Charge transfer with four strictly correlated electrons on 8 sites of a kagome lattice

A finite lattice model has four electrons, at most one per site. Along two unit vectors at 60°, the sites are A (1,0), B (2,0), C (3,0), D (0,1), E (2,1), F (0,2), G (1,2), H (2,2):

   A B C
  D   E
   F G H

The Coulomb pair energy 120/r is rounded to w = 120, 69, 60, 45 at squared distances r² = 1, 3, 4, 7. For 0 ≤ x ≤ 0.8 the mean occupations are ρ = A 0.3, B 0.2 + x, C 0.2, D 1 − x, E 0.5, F 0.5, G 0.9, H 0.4. A plan is a mixture of configurations (lists of occupied sites) with these means, and V(x) is the least mean repulsion of any plan.

The pair energies are
    B   C   D   E   F   G   H
A 120  60 120  69  69  60  45
B     120  69 120  60  69  60
C          45 120  45  60  69
D              60 120  69  45
E                  69 120 120
F                     120  60
G                         120

Lower bounds. For a potential u on the sites, let c be the least of repulsion minus summed u over the 70 configurations. Averaging over a plan gives V(x) ≥ c + Σ u_i ρ_i(x), a line of slope u_B − u_D. Each u below is optimal at the stated x, and a configuration that attains c is in brackets.
1. At x = 0, u = (51, 24, 0, 102, 99, 111, 144, 60) has c = 498 − 396 = 102 (ADEG) and Σuρ = 380.7 − 78x, so V ≥ 482.7 − 78x.
2. At x = 0.8, u = (42, 102, 33, 0, 117, 51, 111, 42) has c = 414 − 237 = 177 (ABFH) and Σuρ = 240.3 + 102x, so V ≥ 417.3 + 102x.
3. Lines 1 and 2 cross at x ≈ 0.36, where u = (0, 51, 18, 45, 111, 96, 114, 36) has c = 414 − 228 = 186 (ACFG) and Σuρ = 279.3 + 6x, so V ≥ 465.3 + 6x.
4. Lines 1 and 3 cross at x ≈ 0.21, where u = (24, 33, 0, 69, 93, 78, 96, 18) has c = 414 − 198 = 216 (ACFG) and Σuρ = 261.9 − 36x, so V ≥ 477.9 − 36x.
5. Lines 2 and 3 cross at x = 0.5, where u = (42, 99, 30, 0, 117, 51, 111, 42) has c = 414 − 234 = 180 (ABFH) and Σuρ = 239.1 + 99x, so V ≥ 419.1 + 99x.
6. Lines 1 and 4 cross at x ≈ 0.11, where u = (24, 33, 0, 75, 99, 84, 108, 24) has c = 498 − 306 = 192 (ADEG) and Σuρ = 287.1 − 42x, so V ≥ 479.1 − 42x.
7. Lines 3 and 5 cross at x ≈ 0.50, where u = (0, 51, 18, 42, 111, 93, 111, 36) has c = 414 − 222 = 192 (ACFG) and Σuρ = 272.1 + 9x, so V ≥ 464.1 + 9x.

Upper bounds. At both ends, and wherever the highest line changes, a plan attains it:
x = 0: 0.2 ADEG + 0.2 BDGH + 0.2 CDFG + 0.2 DEFG + 0.1 ADGH + 0.1 DEFH costs 0.2·498 + 0.2·432 + 0.2·459 + 0.2·558 + 0.1·459 + 0.1·474 = 482.7.
Lines 1 and 6, x = 3.6/36 = 0.1: 0.3 BDGH + 0.2 ADEG + 0.2 CDFG + 0.1 AEFG + 0.1 DEFG + 0.1 DEFH costs 0.3·432 + 0.2·498 + 0.2·459 + 0.1·507 + 0.1·558 + 0.1·474 = 474.9.
Lines 6 and 4, x = 1.2/6 = 0.2: 0.3 BDGH + 0.2 AEFG + 0.2 CDFG + 0.1 ADEG + 0.1 BDEG + 0.1 DEFH costs 0.3·432 + 0.2·507 + 0.2·459 + 0.1·498 + 0.1·507 + 0.1·474 = 470.7.
Lines 4 and 3, x = 12.6/42 = 0.3: 0.3 BDGH + 0.2 AEFG + 0.2 BDEG + 0.1 ACFG + 0.1 CDFG + 0.1 DEFH costs 0.3·432 + 0.2·507 + 0.2·507 + 0.1·414 + 0.1·459 + 0.1·474 = 467.1.
Lines 3 and 7, x = 1.2/3 = 0.4: 0.3 BDGH + 0.2 ACFG + 0.2 BDEG + 0.1 AEFG + 0.1 BEFG + 0.1 DEFH costs 0.3·432 + 0.2·414 + 0.2·507 + 0.1·507 + 0.1·558 + 0.1·474 = 467.7.
Lines 7 and 5, x = 45/90 = 0.5: 0.3 BDGH + 0.2 ACFG + 0.2 BDEG + 0.2 BEFG + 0.1 AEFH costs 0.3·432 + 0.2·414 + 0.2·507 + 0.2·558 + 0.1·432 = 468.6.
Lines 5 and 2, x = 1.8/3 = 0.6: 0.2 ACFG + 0.2 BDEG + 0.2 BDGH + 0.2 BEFG + 0.1 ABGH + 0.1 BEFH costs 0.2·414 + 0.2·507 + 0.2·432 + 0.2·558 + 0.1·474 + 0.1·489 = 478.5.
x = 0.8: 0.3 ABGH + 0.2 BCFG + 0.2 BDEG + 0.2 BEFG + 0.1 BEFH costs 0.3·474 + 0.2·474 + 0.2·507 + 0.2·558 + 0.1·489 = 498.9.
Mixing neighbouring plans attains it in between, so V is exact throughout. Its greatest sag below its end-to-end chord is 24.23, and relative to that the largest gap was 54% with 2 lines, 16% with 3, 2.1% with 4 or 5 and 1.2% with 6.

At a kink two potentials are optimal, so their difference stops a combination of counts n from fluctuating:
x | slope | in every optimal plan
0.1 | −78 → −42 | 4n(B) + 3n(CE) − n(GH) = 2, and also n(BCE) = 1
0.2 | −42 → −36 | n(ABC) − n(G) = 0
0.3 | −36 → 6 | n(AD) = 1
0.4 | 6 → 9 | n(DFG) = 2
0.5 | 9 → 99 | 15n(B) + 14n(A) + 9n(C) + 8n(EH) + 7n(G) = 30, and also n(AB) = 1
0.6 | 99 → 102 | n(BC) = 1
For any bias b between 9 and 99, V(x) − bx is least at x = 0.5.